Shifting the density of five strictly correlated atoms on 11 sites of a simple cubic lattice

A finite lattice model has five atoms, at most one per site. The sites are A (0,0,0), B (1,0,0), C (1,0,1), D (1,0,2), E (4,0,0), F (4,0,1), G (4,1,1), H (4,0,2), J (5,0,2), K (6,0,2), L (4,0,3). The soft-core pair energy 100/(1 + r⁶/64) is rounded to w = 98, 89, 70, 50, 34, 23, 11, 8, 6, 5, 3, 2, 1, 1, 1, 0, 0, 0, 0 at squared distances r² = 1, 2, 3, 4, 5, 6, 8, 9, 10, 11, 13, 16, 17, 18, 20, 25, 26, 29, 40. For 0 ≤ x ≤ 0.9 the mean occupations are ρ = A 0.2, B 0.3, C 0.6, D 0.7, E 0.9 − x, F 0.9 − x, G 0.7, H 0.4, J 0.1 + x, K x, L 0.2. A plan is a mixture of configurations (lists of occupied sites) with these means, and V(x) is the least mean repulsion of any plan.

The pair energies are
   B  C  D E  F  G  H  J  K  L
A 98 89 34 2  1  1  1  0  0  0
B    98 50 8  6  5  3  1  0  1
C       98 6  8  6  6  1  0  3
D          3  6  5  8  2  0  6
E            98 89 50 34 11  8
F               98 98 89 34 50
G                  89 70 23 34
H                     98 50 98
J                        98 89
K                           34

Lower bounds. For a potential u on the sites, let c be the least of repulsion minus summed u over the 462 configurations. Averaging over a plan gives V(x) ≥ c + Σ u_i ρ_i(x), a line of slope u_J + u_K − u_E − u_F. Each u below is optimal at the stated x, and a configuration that attains c is in brackets.
1. At x = 0, u = (19, 48, 99, 50, 139, 208, 177, 141, 105, 0, 33) has c = 337 − 593 = −256 (ADEFG) and Σuρ = 622.3 − 242x, so V ≥ 366.3 − 242x.
2. At x = 0.9, u = (0, 21, 70, 25, 15, 108, 91, 147, 176, 72, 80) has c = 232 − 363 = −131 (ADEHJ) and Σuρ = 332.6 + 125x, so V ≥ 201.6 + 125x.
3. Lines 1 and 2 cross at x ≈ 0.45, where u = (0, 25, 76, 26, 73, 149, 145, 145, 110, 6, 38) has c = 341 − 465 = −124 (ADFGH) and Σuρ = 449.2 − 106x, so V ≥ 325.2 − 106x.
4. Lines 1 and 3 cross at x ≈ 0.30, where u = (0, 26, 77, 27, 108, 177, 148, 140, 105, 0, 32) has c = 301 − 452 = −151 (ADEFH) and Σuρ = 505.9 − 180x, so V ≥ 354.9 − 180x.
5. Lines 2 and 3 cross at x ≈ 0.54, where u = (0, 25, 74, 28, 35, 111, 109, 111, 138, 34, 42) has c = 232 − 312 = −80 (ADEHJ) and Σuρ = 345.8 + 26x, so V ≥ 265.8 + 26x.
6. Lines 1 and 4 cross at x ≈ 0.18, where u = (0, 29, 80, 31, 120, 189, 158, 144, 108, 3, 36) has c = 301 − 484 = −183 (ADEFH) and Σuρ = 542.7 − 198x, so V ≥ 359.7 − 198x.
7. Lines 3 and 4 cross at x ≈ 0.40, where u = (0, 26, 77, 27, 76, 152, 148, 147, 112, 7, 39) has c = 341 − 474 = −133 (ADFGH) and Σuρ = 459.5 − 109x, so V ≥ 326.5 − 109x.
8. Lines 2 and 5 cross at x ≈ 0.65, where u = (0, 25, 74, 28, 9, 111, 83, 111, 138, 34, 42) has c = 232 − 286 = −54 (ADEHJ) and Σuρ = 304.2 + 52x, so V ≥ 250.2 + 52x.
9. Lines 4 and 6 cross at x ≈ 0.27, where u = (0, 29, 80, 31, 114, 183, 152, 144, 108, 3, 36) has c = 301 − 472 = −171 (ADEFH) and Σuρ = 527.7 − 186x, so V ≥ 356.7 − 186x.
10. Lines 2 and 8 cross at x ≈ 0.67, where u = (0, 25, 74, 28, 15, 111, 89, 144, 165, 67, 69) has c = 232 − 352 = −120 (ADEHJ) and Σuρ = 335.1 + 106x, so V ≥ 215.1 + 106x.
11. Lines 2 and 10 cross at x ≈ 0.71, where u = (0, 23, 72, 27, 18, 123, 94, 150, 191, 73, 82) has c = 232 − 386 = −154 (ADEHJ) and Σuρ = 357.2 + 123x, so V ≥ 203.2 + 123x.

Upper bounds. At both ends, and wherever the highest line changes, a plan attains it:
x = 0: 0.2 ADEFG + 0.2 BDEFH + 0.2 CEFGL + 0.1 BCFGH + 0.1 CDEFG + 0.1 CDEFH + 0.1 CDEGJ costs 0.2·337 + 0.2·330 + 0.2·400 + 0.1·417 + 0.1·417 + 0.1·381 + 0.1·314 = 366.3.
Lines 1 and 6, x = 6.6/44 = 0.15: 0.25 CDEGJ + 0.2 ADEFH + 0.2 CEFGL + 0.15 BDFGK + 0.1 BCFGH + 0.05 BDEFH + 0.05 CDEFH costs 0.25·314 + 0.2·301 + 0.2·400 + 0.15·227 + 0.1·417 + 0.05·330 + 0.05·381 = 330.
Lines 6 and 9, x = 3/12 = 0.25: 0.2 ADEFH + 0.2 BDFGJ + 0.2 CEGKL + 0.15 CDEGJ + 0.1 BCFGH + 0.1 CDEFH + 0.05 CDFGK costs 0.2·301 + 0.2·332 + 0.2·214 + 0.15·314 + 0.1·417 + 0.1·381 + 0.05·278 = 310.2.
Lines 9 and 4, x = 1.8/6 = 0.3: 0.2 ADEFH + 0.2 BDFGJ + 0.2 CEGKL + 0.1 BCFGH + 0.1 CDEGJ + 0.1 CDEHJ + 0.1 CDFGK costs 0.2·301 + 0.2·332 + 0.2·214 + 0.1·417 + 0.1·314 + 0.1·306 + 0.1·278 = 300.9.
Lines 4 and 7, x = 28.4/71 = 0.4: 0.3 CDEHJ + 0.2 ADFGJ + 0.2 BDFGK + 0.2 CEGKL + 0.1 BCFGH costs 0.3·306 + 0.2·306 + 0.2·227 + 0.2·214 + 0.1·417 = 282.9.
Lines 7 and 3, x = 1.3/3 = 13/30: 4/15 CDEHJ + 0.2 BDFGK + 1/6 ADFGJ + 1/6 CEGKL + 1/15 BCGHJ + 1/30 ADFGH + 1/30 BCEHJ + 1/30 CDFGK + 1/30 CFGKL costs (4/15)·306 + 0.2·227 + (1/6)·306 + (1/6)·214 + (1/15)·377 + (1/30)·341 + (1/30)·305 + (1/30)·278 + (1/30)·290 = 4189/15.
Lines 3 and 5, x = 59.4/132 = 0.45: 0.3 CDEHJ + 0.2 BDFGK + 0.15 ADFGJ + 0.15 CEGKL + 0.1 BCGHJ + 0.05 ADFGK + 0.05 CFGKL costs 0.3·306 + 0.2·227 + 0.15·306 + 0.15·214 + 0.1·377 + 0.05·202 + 0.05·290 = 277.5.
Lines 5 and 8, x = 15.6/26 = 0.6: 0.3 CDGJK + 0.2 BDEHJ + 0.2 CFGKL + 0.1 ADEHJ + 0.1 ADFGK + 0.1 BCGHJ costs 0.3·303 + 0.2·257 + 0.2·290 + 0.1·232 + 0.1·202 + 0.1·377 = 281.4.
Lines 8 and 10, x = 35.1/54 = 0.65: 0.3 CDGJK + 0.2 ADEHJ + 0.2 CFGKL + 0.1 BCGHJ + 0.1 BDGJK + 0.05 BDEHJ + 0.05 BDFHK costs 0.3·303 + 0.2·232 + 0.2·290 + 0.1·377 + 0.1·254 + 0.05·257 + 0.05·255 = 284.
Lines 10 and 11, x = 11.9/17 = 0.7: 0.3 CDGJK + 0.2 ADEHJ + 0.2 CFGKL + 0.1 BCHJK + 0.1 BDGHJ + 0.1 BDGJK costs 0.3·303 + 0.2·232 + 0.2·290 + 0.1·355 + 0.1·331 + 0.1·254 = 289.3.
Lines 11 and 2, x = 1.6/2 = 0.8: 0.3 CDGJK + 0.1 ADEHJ + 0.1 ADGHJ + 0.1 BCHJK + 0.1 BDGJK + 0.1 BDHJK + 0.1 CFGKL + 0.1 CGJKL costs 0.3·303 + 0.1·232 + 0.1·308 + 0.1·355 + 0.1·254 + 0.1·310 + 0.1·290 + 0.1·358 = 301.6.
x = 0.9: 0.3 CDGJK + 0.2 BDHJK + 0.2 CGJKL + 0.1 ADGHJ + 0.1 ADGJK + 0.1 BCHJK costs 0.3·303 + 0.2·310 + 0.2·358 + 0.1·308 + 0.1·233 + 0.1·355 = 314.1.
Mixing neighbouring plans attains it in between, so V is exact throughout. Its greatest sag below its end-to-end chord is 62.7, and relative to that the largest gap was 32% with 2 lines, 18% with 3 or 4, 2.4% with 5, 2.0% with 6 or 7, 1.4% with 8 or 9 and 0.29% with 10.

At a kink two potentials are optimal, so their difference stops a combination of counts n from fluctuating:
x | slope | in every optimal plan
0.15 | −242 → −198 | n(HJKL) = 1
0.25 | −198 → −186 | n(EFG) = 2
0.3 | −186 → −180 | 4n(A) + n(BCJK) − 2n(EF) = 0
0.4 | −180 → −109 | 7n(HJKL) − 25n(F) − 32n(E) = −18, and also n(EF) = 1
13/30 | −109 → −106 | n(A) − n(HJ) − 2n(EFG) = −4
0.45 | −106 → 26 | 33n(JK) + 21n(L) + 20n(D) + 19n(AB) + 18n(C) + 2n(H) + n(G) = 73, and also n(JK) = 1
0.6 | 26 → 52 | n(EG) = 1
0.65 | 52 → 106 | 11n(HK) + 9n(JL) + 2n(EG) = 22, and also n(HJKL) = 2
0.7 | 106 → 123 | 28n(J) + 15n(L) + 14n(F) + 8n(HK) + 7n(G) + 5n(E) + 2n(A) + n(D) = 44, and also n(JL) = 1
0.8 | 123 → 125 | 2n(A) + n(K) − n(EGH) − 13n(FJ) = −13, and also n(AK) = 1
For any bias b between −106 and 26, V(x) − bx is least at x = 0.45.